Density-matrix bounds for triplet BH₂⁻ as its B–H bonds stretch, (6e, 6o)

The model geometry, chosen for the triplet, is C2v, with these bond lengths in Å: each B–H 1.23. Angle: H1–B–H2 127°. From there B–H1 and B–H2 are set to r = 1, 1.23, 1.5, 1.8, 2.1, 2.5 and 3.1 Å, the pieces moving rigidly. At each point H is the Coulomb Hamiltonian of 6 electrons in the 6 natural orbitals of a ³B₁ CASSCF/cc-pVTZ solution, with 1 inner orbital (1 a₁) kept full. This finite model is defined by its integrals in double precision, and its lower bounds say nothing about the continuum.

Orbitals at 1.23 Å (C2v labels; main atomic weights):
1 (a₁): σ(B–H); H 1s 52%, B 2s 42%
2 (b₂): σ(B–H); H 1s 53%, B 2p 47%
3 (a₁): on B; B 2p 72%, B 2s 22%
4 (b₁): B 2pπ
5 (a₁): σ*(B–H); H 1s 45%, B 2s 35%
6 (b₂): σ*(B–H); B 2p 50%, H 1s 46%

E(r) is H's lowest triplet eigenvalue, in millihartree (mEh) from −25.733 hartree. The correlation energy will mean its depth below Φ, the high-spin determinant of these orbitals with most weight in that state. How do the lower bounds hold up along this path, and what do they prove about its shape?

Energy bounds are rounded outwards (lower ones down, upper ones up). The gaps and percentages that follow come from the printed numbers, and are rounded up where marked ≤.

⟨H⟩ is linear in the one- and two-electron density matrices (the moments), so its minimum under conditions that every state obeys is a lower bound, here certified in interval arithmetic. The minimizing moments are called the optimum. With annihilators a, occupations n = a†a and their total N, ⟨B†B⟩ ≥ 0 for any linear combination B of monomials aa (D), a†a† (Q) or a†a (G). For aaa (T1) or a†aa (T2), the three-electron terms cancel in ⟨B†B + BB†⟩ ≥ 0. With S_z = S = 1, the sum rules are ⟨X(N↑ − 4)⟩ = ⟨X(N↓ − 2)⟩ = ⟨XS₊⟩ = 0 for X = 1 or a†a.

Full CI gives the trial state Ψ (³B₁), which is numerically exact, so the gaps below are the lower bounds' own slack.
r | natural occupations | weight of Φ | correlation energy | E ≤
1 Å | 1.99 1.99 1.00 1.00 0.01 0.01 | 0.99 | 23.8 | 26.791
1.23 Å | 1.98 1.98 1.00 1.00 0.02 0.02 | 0.98 | 30.7 | −30.878
1.5 Å | 1.97 1.96 1.00 1.00 0.05 0.03 | 0.96 | 41.7 | 0.354
1.8 Å | 1.94 1.92 1.01 1.00 0.08 0.05 | 0.92 | 55.7 | 58.555
2.1 Å | 1.92 1.88 1.01 1.00 0.11 0.08 | 0.88 | 72.1 | 107.317
2.5 Å | 1.92 1.82 1.02 1.00 0.13 0.11 | 0.82 | 86.0 | 148.384
3.1 Å | 1.94 1.76 1.01 1.00 0.20 0.09 | 0.79 | 91.2 | 178.238

Lower bounds, with each gap as a share of the correlation energy:
r | DQ | DQG | DQG+T1 | DQG+T1+T2
1 Å | 8.18 (78%) | 25.250 (6.5%) | 26.720 (0.30%) | 26.789 (≤ 0.0085%)
1.23 Å | −52.6 (71%) | −32.479 (5.2%) | −30.967 (0.29%) | −30.881 (0.0098%)
1.5 Å | −29.1 (71%) | −1.91 (5.4%) | 0.171 (0.44%) | 0.346 (0.019%)
1.8 Å | 19.8 (70%) | 55.24 (6.0%) | 58.147 (0.73%) | 58.523 (0.057%)
2.1 Å | 57.6 (69%) | 102.79 (6.3%) | 106.676 (0.89%) | 107.250 (0.093%)
2.5 Å | 70.1 (91%) | 142.39 (7.0%) | 147.428 (1.1%) | 148.316 (0.079%)
3.1 Å | 70.2 (118%) | 170.97 (8.0%) | 176.962 (1.4%) | 178.139 (0.11%)
mean seconds | 0.06 | 0.1 | 0.2 | 1

Next is the DQG optimum, uncertified. An eigenvalue is the least value of a condition's mean square over B with coefficients of norm 1 (– if above −10⁻⁵).
r | DQG gap | largest difference from Ψ's occupations | T1 eigenvalue | T2 eigenvalue | gap closed by T1
1 Å | 1.541 | 0.0016 | −0.0021 | −0.0039 | 95%
1.23 Å | 1.601 | 0.0022 | −0.0029 | −0.0051 | 94%
1.5 Å | 2.264 | 0.0037 | −0.0051 | −0.0077 | 92%
1.8 Å | 3.315 | 0.0074 | −0.0096 | −0.013 | 88%
2.1 Å | 4.527 | 0.016 | −0.015 | −0.020 | 86%
2.5 Å | 5.994 | 0.025 | −0.019 | −0.026 | 84%
3.1 Å | 7.268 | 0.043 | −0.023 | −0.030 | 82%

At 1.23 Å, Ψ has the leading weights |221100⟩ 0.977, |111111⟩ 0.0067, |201120⟩ 0.0032 (digits are occupations of that point's natural orbitals, in order). The DQG optimum violates T2, for example on orbitals 1, 2 [σ(B–H)], 3 [on B], 4 [B 2pπ] and 5, 6 [σ*(B–H)]. Take B₁ = a†₄↓a₂↑a₁↓, B₂ = a†₄↑a₆↑a₁↑, B₃ = a†₄↑a₅↑a₂↑ and B₄ = a†₄↓a₆↑a₃↓, with {B₁†, B₂} = {B₃†, B₄} = 0 (braces are anticommutators).
rounded mean of | Ψ | DQG
{B₁†, B₁} = n₁↓n₂↑(1−n₄↓) + (1−n₁↓)(1−n₂↑)n₄↓ = n₄↓ + n₁↓n₂↑ − n₁↓n₄↓ − n₂↑n₄↓ | 0.9817 | 0.9844
{B₂†, B₂} = n₁↑(1−n₄↑)n₆↑ + (1−n₁↑)n₄↑(1−n₆↑) | 0.0058 | 0.0064
{B₃†, B₃} = n₂↑(1−n₄↑)n₅↑ + (1−n₂↑)n₄↑(1−n₅↑) | 0.0076 | 0.0055
{B₄†, B₄} = n₃↓(1−n₄↓)n₆↑ + (1−n₃↓)n₄↓(1−n₆↑) | 0.0028 | 0.0030
{B₁†, B₃} = −[n₂↑ + (1−n₂↑)]a†₁↓a†₄↑a₅↑a₄↓ = −a†₁↓a†₄↑a₅↑a₄↓ | −0.0416 | −0.0450
{B₁†, B₄} = [(1−n₄↓) + n₄↓]a†₁↓a†₂↑a₆↑a₃↓ = a†₁↓a†₂↑a₆↑a₃↓ | 0.0253 | 0.0436
{B₂†, B₃} = [(1−n₄↑) + n₄↑]a†₁↑a†₆↑a₅↑a₂↑ = a†₁↑a†₆↑a₅↑a₂↑ | 0.0052 | 0.0047
{B₂†, B₄} = −[n₆↑ + (1−n₆↑)]a†₁↑a†₄↓a₄↑a₃↓ = −a†₁↑a†₄↓a₄↑a₃↓ | 0.0005 | −0.0005
For B = B₁ − 6B₂ + 9B₃ − 8B₄, the last column gives ⟨B†B + BB†⟩ = 0.9844 + 36×0.0064 + 81×0.0055 + 64×0.0030 − 18×0.0450 − 16×0.0436 − 108×0.0047 − 96×0.0005 = −0.2109, against 0.3181 in Ψ. Alone, this 4×4 block gives E ≥ −32.339, closing 8.7% of the gap.

That optimum also violates T1, for example on orbitals 2 [σ(B–H)], 3 [on B] and 5, 6 [σ*(B–H)]. Take B₁ = a₆↓a₃↓a₂↑ and B₂ = a₆↓a₅↓a₂↑.
rounded mean of | Ψ | DQG
{B₁†, B₁} = n₂↑n₃↓n₆↓ + (1−n₂↑)(1−n₃↓)(1−n₆↓) = 1 − n₂↑ − n₃↓ − n₆↓ + n₂↑n₃↓ + n₂↑n₆↓ + n₃↓n₆↓ | 0.0057 | 0.0043
{B₂†, B₂} = n₂↑n₅↓n₆↓ + (1−n₂↑)(1−n₅↓)(1−n₆↓) | 0.0017 | 0.0013
{B₁†, B₂} = [n₂↑n₆↓ − (1−n₂↑)(1−n₆↓)]a†₃↓a₅↓ = −(1 − n₂↑ − n₆↓)a†₃↓a₅↓ | −0.0024 | −0.0037
In the last column the cross term's size exceeds the Cauchy–Schwarz limit √(0.0043×0.0013) = 0.0024. For B = B₁ + B₂, ⟨B†B + BB†⟩ = 0.0043 + 0.0013 − 2×0.0037 = −0.0018, against 0.0026 in Ψ. Alone, this 2×2 block gives E ≥ −32.432, closing 2.9% of the gap.

At 3.1 Å, where the DQG gap is largest in mEh, Ψ has the leading weights |221100⟩ 0.793, |211110⟩ 0.105, |201120⟩ 0.031. The DQG optimum violates T2, for example on orbitals 1 [B 2s] and 4 [B 2pπ]. For B = a†₁↑a₄↑a₁↓, {B†, B} = (1−n₁↑)n₁↓n₄↑ + n₁↑(1−n₁↓)(1−n₄↑) = n₁↑ − n₁↑n₁↓ − n₁↑n₄↑ + n₁↓n₄↑ has the mean 0.003 in Ψ, but −0.005 in that optimum. Alone, this inequality gives E ≥ 171.05, closing 1.1% of the gap.

That optimum also violates T1, for example on orbitals 2 [σ(B–H)], 3 [nonbonding], 5 [σ*(B–H)] and 6 [B 2p]. Take B₁ = a₆↑a₅↓a₃↓ and B₂ = a₃↓a₃↑a₂↓.
rounded mean of | Ψ | DQG
{B₁†, B₁} = n₃↓n₅↓n₆↑ + (1−n₃↓)(1−n₅↓)(1−n₆↑) = 1 − n₃↓ − n₅↓ − n₆↑ + n₃↓n₅↓ + n₃↓n₆↑ + n₅↓n₆↑ | 0.813 | 0.774
{B₂†, B₂} = n₂↓n₃↑n₃↓ + (1−n₂↓)(1−n₃↑)(1−n₃↓) | 0.012 | −0.001
{B₁†, B₂} = [n₃↓ + (1−n₃↓)]a†₅↓a†₆↑a₃↑a₂↓ = a†₅↓a†₆↑a₃↑a₂↓ | 0.070 | 0.070
The last column's −0.001 for B₂ is already impossible, and the cross term makes it worse. For B = B₁ − 7B₂, ⟨B†B + BB†⟩ = 0.774 − 49×0.001 − 14×0.070 = −0.255, against 0.421 in Ψ. Alone, this 2×2 block gives E ≥ 171.04, closing 1.0% of the gap.

One point's lower bound and another's upper bound enclose E(3.1 Å) − E(1.23 Å), which the trial energies put at 209.116.
conditions | at least | at most | width over that
DQG | 170.97 − (−30.878) = 201.848 | 178.238 − (−32.479) = 210.717 | 4.2%
DQG+T1 | 176.962 − (−30.878) = 207.84 | 178.238 − (−30.967) = 209.205 | 0.65%
DQG+T1+T2 | 178.139 − (−30.878) = 209.017 | 178.238 − (−30.881) = 209.119 | 0.049%
DQ proves that 1.23 Å is the lowest of these points in this orbital space.